Ising model on the A15 lattice, with J₁, J₂, J₃, Y and h

The infinite A15 lattice has sites (0,0,0), (2,2,2) of type A and (0,2,−1), (2,−1,0), (2,1,0), (0,2,1), (−1,0,2), (1,0,2) of type B, repeated with periods (4,0,0), (0,4,0) and (0,0,4), with metric R² = x² + y² + z². Each site has a spin σ = ±1, and H = Σ J σᵢσⱼ + Σ Y σᵢσⱼσₖσₗ − Σ h σᵢ, counting each pair once, with couplings labelled by symmetry class. Y acts on every image of the tetrahedron (2,−1,0), (0,0,0), (2,1,0), (1,0,2) (3 per site).

class | R² | example | pairs per site
1 | 4 | (2,−1,0) to (2,1,0), B–B | 3/4
2 | 5 | (0,0,0) to (2,1,0), A–B | 3
3 | 6 | (2,1,0) to (0,2,1), B–B | 3

Bound the ground-state energy per site, E₀, for (J₁, J₂, J₃, Y, h) = (6, 6, 6, 1, 3), (3, −3, 2, 1, 2) and (10, 4, 7, −2, 32).

With spatial averages M = ⟨σ⟩, C = ⟨σᵢσⱼ⟩ and U = ⟨σᵢσⱼσₖσₗ⟩, the energy per site is E = (3/4)J₁C₁ + 3J₂C₂ + 3J₃C₃ + 3YU − (1/4)hM_A − (3/4)hM_B. An inequality that holds in every state of a small cluster can be averaged over all the cluster's symmetry images. That makes it a linear constraint on these moments in any configuration, periodic or not. Below, a, b, c, … are the values on a cluster's sites, in order, and brackets give the classes of their pairs. Each step adds a constraint that the last optimum violates, and minimizes E again. The steps were picked from a wider search, with the final certificate known.

For (6, 6, 6, 1, 3), E = −(3/4)M_A − (9/4)M_B + (9/2)C₁ + 18C₂ + 18C₃ + 3U. Term by term, E ≥ −93/2 at the moments (M_A, M_B, C₁, C₂, C₃, U) = (1, 1, −1, −1, −1, −1).
On the pair a (2,1,0), b (0,2,1) [types BB; in class 3], L₁ = ⟨(1−a)(1−b)⟩ = 1 − 2M_B + C₃ ≥ 0. It was −2 at the last optimum; now linear programming gives E ≥ −177/4 at (1, 0, −1, −1, −1, −1).
On (0,0,0), (2,1,0) [types AB; in class 2], L₂ = ⟨(1−a)(1−b)⟩ = 1 − M_A − M_B + C₂ ≥ 0. It was −1; now E ≥ −87/2 at (0, 0, −1, −1, −1, −1).
On the triangle a (0,0,0), b (2,1,0), c (0,2,1) [types ABB; ab, ac in class 2; bc in 3], ⟨(a+b+c)²⟩ = 3 + 4C₂ + 2C₃ ≥ 1, as the sum is odd, so L₃ = 1 + 2C₂ + C₃ ≥ 0. It was −2; now E ≥ −105/4 at (1, 0, −1, 0, −1, −1).
On (2,1,0), (0,2,1), (1,0,2) [types BBB; all pairs in class 3], (a+b+c)² ≥ 1 gives L₄ = 1 + 3C₃ ≥ 0. It was −2; now E ≥ −41/2 at (1/3, 1/3, −1, −1/3, −1/3, −1).
On (2,−1,0), (0,0,0), (2,1,0) [types BAB; ac in 1; ab, bc in 2], (a+b+c)² ≥ 1 gives L₅ = 1 + C₁ + 2C₂ ≥ 0. It was −2/3; now E ≥ −35/2 at (1/3, 1/3, −1/3, −1/3, −1/3, −1).
On the tetrahedron a (0,0,0), b (2,1,0), c (0,2,1), d (1,0,2) [types ABBB; ab, ac, ad in 2; bc, bd, cd in 3], ⟨(a+b+c+d−1)²⟩ = 5 − 2M_A − 6M_B + 6C₂ + 6C₃ ≥ 1, so L₆ = 2 − M_A − 3M_B + 3C₂ + 3C₃ ≥ 0. It was −4/3; now E ≥ −33/2 at (1, −1/3, −1/3, −1/3, −1/3, −1).
On the tetrahedron a (2,−1,0), b (2,1,0), c (1,0,2), d (3,0,2) [types BBBB; ab, cd in 1; ac, ad, bc, bd in 3], ⟨(a+b+c+d+1)²⟩ = 5 + 8M_B + 4C₁ + 8C₃ ≥ 1, so L₇ = 1 + 2M_B + C₁ + 2C₃ ≥ 0. It was −2/3, but (0, 0, −1/3, −1/3, −1/3, −1) still reaches −33/2.
On the tetrahedron a (2,−1,0), b (0,0,0), c (2,1,0), d (1,0,2) [types BABB; ac in 1; ab, bc, bd in 2; ad, cd in 3; abcd in U], ⟨(1−a)(1−b)(1−c)(1−d) + (1+a)(1+b)(1+c)(1+d)⟩ = 2 + 2C₁ + 6C₂ + 4C₃ + 2U, so L₈ = 1 + C₁ + 3C₂ + 2C₃ + U ≥ 0. It was −2; now E ≥ −21/2 at (0, 0, −1/3, −1/3, −1/3, 1).
On a (0,2,−1), b (0,0,0), c (−2,1,0), d (2,1,0), e (0,2,1), f (1,0,2) [types BABBBB], add these lines, whose means follow the arrows:
  bd + bf → 2C₂
  2df + ad + de + ef → 5C₃
  af − cf → 0, in a further class 6, with R² = 14
  −(abce + abde) → −2U
Over 2⁶ states the least sum is −3, so L₉ = 3 + 2C₂ + 5C₃ − 2U ≥ 0. It was −4/3; now E ≥ −19/2 at (1, −1/3, 1/3, −1/3, −1/3, 1/3).
The certificate is E + 19/2 = (3/8)L₃ + (7/8)L₄ + (3/4)L₆ + (9/2)L₈ + (3/4)L₉, in which no term is negative. From above, a search of periodic cells suggests σ = −1 only where 3y + z ≡ 0, 1, 3, 4 mod 8 (16-site cell). Per cell 4 of 12, 32 of 48 and 32 of 48 pairs are antiparallel, and the moments are (−1, 1/3, 1/3, −1/3, −1/3, 1/3), so E₀ = −19/2.
Relative to the ordering energy (a uniformly random configuration’s energy minus this one’s), 19/2, the gap went 389%, 366%, 358%, 176%, 116%, 84%, 74%, 74%, 11%, 0, and dropping one constraint reopens it to 1.3% (L₃), 16% (L₄), 11% (L₆), 74% (L₈) or 11% (L₉). The simpler choice of σ = −1 only where y + z ≡ 0 mod 2 (8-site cell) has moments (−1, 1/3, 1, −1/3, −1/3, −1/3), so the certificate's nonzero term is L₉ = 4/3, and it lies (3/4)·(4/3) = 1 above the lower bound.

For (3, −3, 2, 1, 2), E = −(1/2)M_A − (3/2)M_B + (9/4)C₁ − 9C₂ + 6C₃ + 3U. With L₁ to L₉, E ≥ −69/4 at (1, 1/3, −1, 1, −1/3, −1).
On the sites of L₂, L₁₀ = ⟨(1−a)(1+b)⟩ = 1 − M_A + M_B − C₂ ≥ 0. It was −2/3; now E ≥ −203/12 at (1/3, 1/3, −1, 1, −1/3, −1).
On the sites of L₇, ⟨(a+b+c+d−1)²⟩ = 5 − 8M_B + 4C₁ + 8C₃ ≥ 1, so L₁₁ = 1 − 2M_B + C₁ + 2C₃ ≥ 0. It was −4/3; now E ≥ −59/4 at (0, 0, −1/3, 1, −1/3, −1).
On a (2,−1,0), b (0,0,0), c (2,1,0), d (0,2,1), e (1,0,2), f (3,0,2), g (2,2,2) [types BABBBBA], add:
  ac + ef → 2C₁
  −(ab + bc + be + cg + eg + fg) − 2(bd + dg) → −10C₂
  2(af + cd + de) + ae + cf → 8C₃
  abce + cefg → 2U
Over 2⁷ states the least sum is −6, so L₁₂ = 3 + C₁ − 5C₂ + 4C₃ + U ≥ 0. It was −14/3; now E ≥ −41/4 at (1, 1, −1, 1, 1, −1).
On the sites of L₈, ⟨(1−a)(1+b)(1−c)(1+d) + (1+a)(1−b)(1+c)(1−d)⟩ = 2 + 2C₁ − 2C₂ − 4C₃ + 2U, so L₁₃ = 1 + C₁ − C₂ − 2C₃ + U ≥ 0. It was −4; now E ≥ −61/8 at (1, 1/2, 1/2, 1/2, 0, −1).
On the tetrahedron a (2,−1,0), b (0,0,0), c (2,1,0), d (1,0,2) [types BABB], add:
  −ac → −C₁
  −bd → −C₂
  abcd → U
Over 2⁴ states the least sum is −1, so L₁₄ = 1 − C₁ − C₂ + U ≥ 0. It was −1; now E ≥ −29/4 at (1, 1/2, 0, 1/2, 0, −1/2).
The certificate is E + 29/4 = (3/4)L₁₁ + (3/2)L₁₂ + (3/4)L₁₃ + (3/4)L₁₄ + (1/2)(1 − M_A). Take σ = −1 only at (−1,0,−2), (2,−1,0), (0,2,1), (5,0,2), (0,−2,3), (2,1,4), with periods (4,4,4), (4,−4,4), (−4,4,4) (32-site cell). Per cell 12 of 24, 24 of 96 and 48 of 96 pairs are antiparallel, which matches the optimum, so E₀ = −29/4.
Relative to the ordering energy, 29/4, the gap went 138%, 133%, 103%, 41%, 5.2%, 0, and dropping one constraint reopens it to 2.8% (L₁₁), 76% (L₁₂), 41% (L₁₃) or 5.2% (L₁₄). The simpler choice of σ = −1 only where 2x + y + z ≡ 1, 3 mod 8 (16-site cell) has moments (1, 1/3, 1/3, 1/3, −1/3, −1/3), so the certificate's nonzero term is L₁₃ = 4/3, and it lies (3/4)·(4/3) = 1 above the lower bound.

For (10, 4, 7, −2, 32), E = −8M_A − 24M_B + (15/2)C₁ + 12C₂ + 21C₃ − 6U. With L₁ to L₁₄, E ≥ −139/6 at (2/3, 1/9, −5/9, −2/9, −1/9, 1).
On the tetrahedron a (2,−1,0), b (0,0,0), c (2,1,0), d (1,0,2) [types BABB; ac in 1; ab, bc, bd in 2; ad, cd in 3], ⟨(a+b+c+d−1)²⟩ = 5 − 2M_A − 6M_B + 2C₁ + 6C₂ + 4C₃ ≥ 1, so L₁₅ = 2 − M_A − 3M_B + C₁ + 3C₂ + 2C₃ ≥ 0. It was −4/9; now E ≥ −229/10 at (4/5, 1/5, −1/5, 0, −1/5, 1).
On a (0,2,−1), b (2,−1,0), c (0,0,0), d (−2,1,0), e (2,1,0), f (0,−2,1), g (0,2,1), k (−1,0,2), l (1,0,2) [types BBABBBBBB], add:
  −4c → −4M_A
  −2(a + b + d + e + f + k) − 4(g + l) → −20M_B
  2(ag + kl) + be → 5C₁
  bc + cd + cf + cg + cl → 5C₂
  3(bl + dg + eg + el + fl + gk + gl) + 2(bf + dk) + ad + ae + fk → 28C₃
  −(acdg + aceg + bcel + cfkl + cgkl) → −5U
Over 2⁹ states the least sum is −15, so L₁₆ = 15 − 4M_A − 20M_B + 5C₁ + 5C₂ + 28C₃ − 5U ≥ 0. It was −19/5; now E ≥ −131/6 at (1, 0, −8/9, 0, −1/18, 1).
On a (2,−1,0), b (0,0,0), c (4,0,0), d (2,1,0), e (1,0,2), f (3,0,2), g (2,2,2) [types BAABBBA], add:
  −2(b + c + g) → −6M_A
  −2(a + e + f) − 4d → −10M_B
  ef → C₁
  ab + ac + bd + be + cd + cf + dg + eg + fg → 9C₂
  ae + af → 2C₃
  −(abde + acdf + defg) → −3U
Over 2⁷ states the least sum is −7, so L₁₇ = 7 − 6M_A − 10M_B + C₁ + 9C₂ + 2C₃ − 3U ≥ 0. It was −3; now E ≥ −1519/82 at (16/41, 0, −27/41, −3/41, −7/41, 1).
On a (−1,0,−2), b (1,0,−2), c (0,2,−1), d (−2,−1,0), e (2,−1,0), f (0,0,0), g (−2,1,0), k (2,1,0), l (0,2,1), m (−1,0,2), o (1,0,2) [types BBBBBABBBBB], add:
  −4f → −4M_A
  −2(a + b + c + d + e + g + k + l + m + o) → −20M_B
  2(cl + dg + ek) + ab + mo → 8C₁
  −(cf + fg + fk + fl) → −4C₂
  ac + ad + ag + bc + be + bk + cg + ck + dm + eo + gl + gm + kl + ko + lm + lo → 16C₃
  −(abcf + adfg + befk + cfgl + cfkl + dfgm + efko + flmo) → −8U
Over 2¹¹ states the least sum is −12, so L₁₈ = 3 − M_A − 5M_B + 2C₁ − C₂ + 4C₃ − 2U ≥ 0. It was −54/41; now E ≥ −35/2 at (1, 0, −1/3, 0, −1/3, 0).
The certificate is E + 35/2 = (1/2)L₆ + (3/2)L₈ + (1/4)L₁₆ + (3/4)L₁₇ + 2L₁₈. Take σ = −1 only at (1,0,−2), (0,2,−1), (2,−1,0), (0,2,1), (1,0,2), (2,1,4), with periods (4,0,0), (0,4,4), (0,4,−4) (16-site cell). Per cell 8 of 12, 24 of 48 and 32 of 48 pairs are antiparallel, which matches the optimum, so E₀ = −35/2.
Relative to the ordering energy, 35/2, the gap went 32%, 31%, 25%, 5.9%, 0, and dropping one constraint reopens it to 0.84% (L₈), 0.63% (L₁₆), 5.4% (L₁₇) or 5.9% (L₁₈). Dropping just L₆ costs nothing. The simpler choice of σ = −1 only where x − y + z ≡ 1 mod 4 (8-site cell) has moments (1, 0, −1, 0, 0, 0), so the certificate's nonzero terms are L₆ = 1 and L₁₆ = 6, and it lies (1/2)·1 + (1/4)·6 = 2 above the lower bound.

The searches whose results were kept took 2 s.